Thermal correlation of the spin-½ XYZ model on the simple cubic lattice at T = 40

The infinite simple cubic lattice has a site at each integer (x,y,z). Bonds join sites that differ by (1,0,0), (0,1,0) or (0,0,1). Each site has Pauli matrices X, Y, Z, and H is the sum of −XᵢXⱼ + 2 YᵢYⱼ − 3 ZᵢZⱼ over bonds. Bound ⟨Z₁Z₂⟩, where spin 1 is on the site at (0,0,0) and spin 2 is on the site at (1,0,0), in any equilibrium state at temperature T = 40 that has all of H's symmetries.

Bounds are rounded outwards (lower ones down, upper ones up), unless marked "about". Gaps come from the printed numbers.

In equilibrium no local operator a can lower the free energy, which gives the energy–entropy balance ⟨a†[H,a]⟩/T ≥ ⟨a†a⟩ ln(⟨a†a⟩/⟨aa†⟩). The right side is convex, and so at least its tangent (1 + t)⟨a†a⟩ − c⟨aa†⟩ whenever c ≥ eᵗ.

Number the nearby sites 3 = (−1,0,0), 4 = (0,1,0), 5 = (0,−1,0), 6 = (0,0,1), 7 = (0,0,−1), 8 = (2,0,0), 9 = (1,1,0), 10 = (1,−1,0), 11 = (1,0,1), 12 = (1,0,−1). Then [H, X₁] = −4iZ₁Y₂ − 4iZ₁Y₃ − 6iY₁Z₂ − 6iY₁Z₃ − 4iZ₁Y₄ − 4iZ₁Y₅ − 6iY₁Z₄ − 6iY₁Z₅ − 4iZ₁Y₆ − 4iZ₁Y₇ − 6iY₁Z₆ − 6iY₁Z₇ and [H, Z₁] = 2iY₁X₂ + 2iY₁X₃ + 4iX₁Y₂ + 4iX₁Y₃ + 2iY₁X₄ + 2iY₁X₅ + 4iX₁Y₄ + 4iX₁Y₅ + 2iY₁X₆ + 2iY₁X₇ + 4iX₁Y₆ + 4iX₁Y₇, and so on. Symmetry, with complex conjugation, reduces the averages needed below to m₁ = ⟨Z₁Z₂⟩, m₂ = ⟨X₁X₂⟩, m₃ = ⟨Y₁Y₂⟩, m₄ = ⟨Z₂Z₃⟩, m₅ = ⟨Z₂Z₄⟩, m₆ = ⟨Y₂Y₃⟩, m₇ = ⟨Y₂Y₄⟩, m₈ = ⟨X₂X₃⟩ and m₉ = ⟨X₂X₄⟩. Each inequality is scaled to whole numbers.

For a lower bound:
a = X₁X₂ − Y₁Y₂ has ⟨a†a⟩ = 2 + 2m₁, ⟨aa†⟩ = 2 + 2m₁ and ⟨a†[H,a]⟩ = 120m₁ + 20m₂ − 40m₃ + 24m₄ + 96m₅, and with t = 0, c = 1 gives 30m₁ + 5m₂ − 10m₃ + 6m₄ + 24m₅ ≥ 0.
a = −iY₂ − Z₁X₂ has ⟨a†a⟩ = 2 − 2m₁, ⟨aa†⟩ = 2 + 2m₁ and ⟨a†[H,a]⟩ = −12 + 72m₁ + 24m₂ − 36m₃ − 12m₄ − 48m₅, and with t = 0, c = 1 gives −3 + 58m₁ + 6m₂ − 9m₃ − 3m₄ − 12m₅ ≥ 0.
a = −iY₂ − X₁Z₂ − iY₁ − Z₁X₂ has ⟨a†a⟩ = 4 − 4m₁ + 4m₂ + 4m₃, ⟨aa†⟩ = 4 + 4m₁ − 4m₂ + 4m₃ and ⟨a†[H,a]⟩ = −16 + 136m₁ + 24m₂ − 96m₃ − 24m₄ − 96m₅ − 16m₆ − 64m₇ + 8m₈ + 32m₉, and with t = 0, c = 1 gives −2 + 57m₁ − 37m₂ − 12m₃ − 3m₄ − 12m₅ − 2m₆ − 8m₇ + m₈ + 4m₉ ≥ 0.
a = X₂ − X₁ − iY₁Z₂ + iZ₁Y₂ has ⟨a†a⟩ = 4 − 4m₁ − 4m₂ − 4m₃, ⟨aa†⟩ = 4 + 4m₁ − 4m₂ + 4m₃ and ⟨a†[H,a]⟩ = −8 + 128m₁ + 48m₂ − 72m₃ − 24m₄ − 96m₅ + 16m₆ + 64m₇ − 8m₈ − 32m₉, and with t = 1/4, c = 9/7 gives −2 + 467m₁ + 37m₂ + 292m₃ − 21m₄ − 84m₅ + 14m₆ + 56m₇ − 7m₈ − 28m₉ ≥ 0.
Added with weights 13, 14, 5, 1, these make −54 + 1954m₁ + m₂ − 24m₃ + 4m₆ + 16m₇ − 2m₈ − 8m₉ ≥ 0. As no m exceeds 1 in size, m₁ ≥ −1/1954, about −0.001.

For an upper bound:
a = X₁X₂ + Y₁Y₂ has ⟨a†a⟩ = 2 − 2m₁, ⟨aa†⟩ = 2 − 2m₁ and ⟨a†[H,a]⟩ = 120m₁ + 20m₂ − 40m₃ − 24m₄ − 96m₅, and with t = 0, c = 1 gives 30m₁ + 5m₂ − 10m₃ − 6m₄ − 24m₅ ≥ 0.
a = X₂ − X₁ + iY₁Z₂ − iZ₁Y₂ has ⟨a†a⟩ = 4 + 4m₁ − 4m₂ + 4m₃, ⟨aa†⟩ = 4 − 4m₁ − 4m₂ − 4m₃ and ⟨a†[H,a]⟩ = 8 + 128m₁ + 32m₂ − 72m₃ + 24m₄ + 96m₅ − 16m₆ − 64m₇ − 8m₈ − 32m₉, and with t = 1/2, c = 5/3 gives 13 − 142m₁ + 2m₂ − 217m₃ + 9m₄ + 36m₅ − 6m₆ − 24m₇ − 3m₈ − 12m₉ ≥ 0.
a = X₂ + X₁ − iY₁Z₂ − iZ₁Y₂ has ⟨a†a⟩ = 4 + 4m₁ + 4m₂ − 4m₃, ⟨aa†⟩ = 4 − 4m₁ + 4m₂ + 4m₃ and ⟨a†[H,a]⟩ = 40 + 160m₁ + 80m₂ − 120m₃ + 24m₄ + 96m₅ + 16m₆ + 64m₇ + 8m₈ + 32m₉, and with t = 1, c = 11/4 gives 20 − 75m₁ + 25m₂ + 80m₃ + 3m₄ + 12m₅ + 2m₆ + 8m₇ + m₈ + 4m₉ ≥ 0.
a = −iY₂ − X₁Z₂ + iY₁ + Z₁X₂ has ⟨a†a⟩ = 4 + 4m₁ + 4m₂ − 4m₃, ⟨aa†⟩ = 4 − 4m₁ − 4m₂ − 4m₃ and ⟨a†[H,a]⟩ = 32 + 152m₁ + 72m₂ − 112m₃ + 24m₄ + 96m₅ + 16m₆ + 64m₇ + 8m₈ + 32m₉, and with t = 1, c = 11/4 gives 19 − 76m₁ − 86m₂ − 29m₃ + 3m₄ + 12m₅ + 2m₆ + 8m₇ + m₈ + 4m₉ ≥ 0.
The positive operator (1 − X₂X₄)(1 − Y₂Y₄) gives 1 − m₅ − m₇ − m₉ ≥ 0.
Added with weights 11, 3, 11, 4, 24, these make 359 − 1225m₁ − 8m₂ + 3m₃ + 6m₄ + 12m₆ + 24m₇ + 6m₈ ≥ 0. As no m exceeds 1 in size, m₁ ≤ 418/1225, about 0.341.

Imposing this for every a on k connected sites, at 12 equally spaced t up to ±0.55, with stationarity and positive density matrices on k + 1 sites, is a semidefinite program. Gaps are relative to a 14-site cluster's uncertified 0.077.
k | shapes of k sites | unknown averages | m₁ ≥ | m₁ ≤ | gap | time
1 | 1 | 3 | −0.183 | 1.000 | 1536% | 0.1 s
2 | 1 | 9 | 0.029 | 0.283 | 330% | 0.1 s
3 | 2 | 117 | 0.042 | 0.172 | 169% | 4 s

At k = 3, the range is [−1.000, 1.000] without the balance inequalities, [0.042, 0.811] with only the negative t, [0.040, 0.173] with only the positive t, and [0.041, 0.178] with four t up to ±0.45. Leaving out stationarity gives [0.042, 0.174]. At other temperatures, with the t spaced to suit, it is [0.016, 0.023] at T = 160, [0.028, 0.055] at T = 80, [0.042, 0.682] at T = 20 and [0.017, 0.992] at T = 10.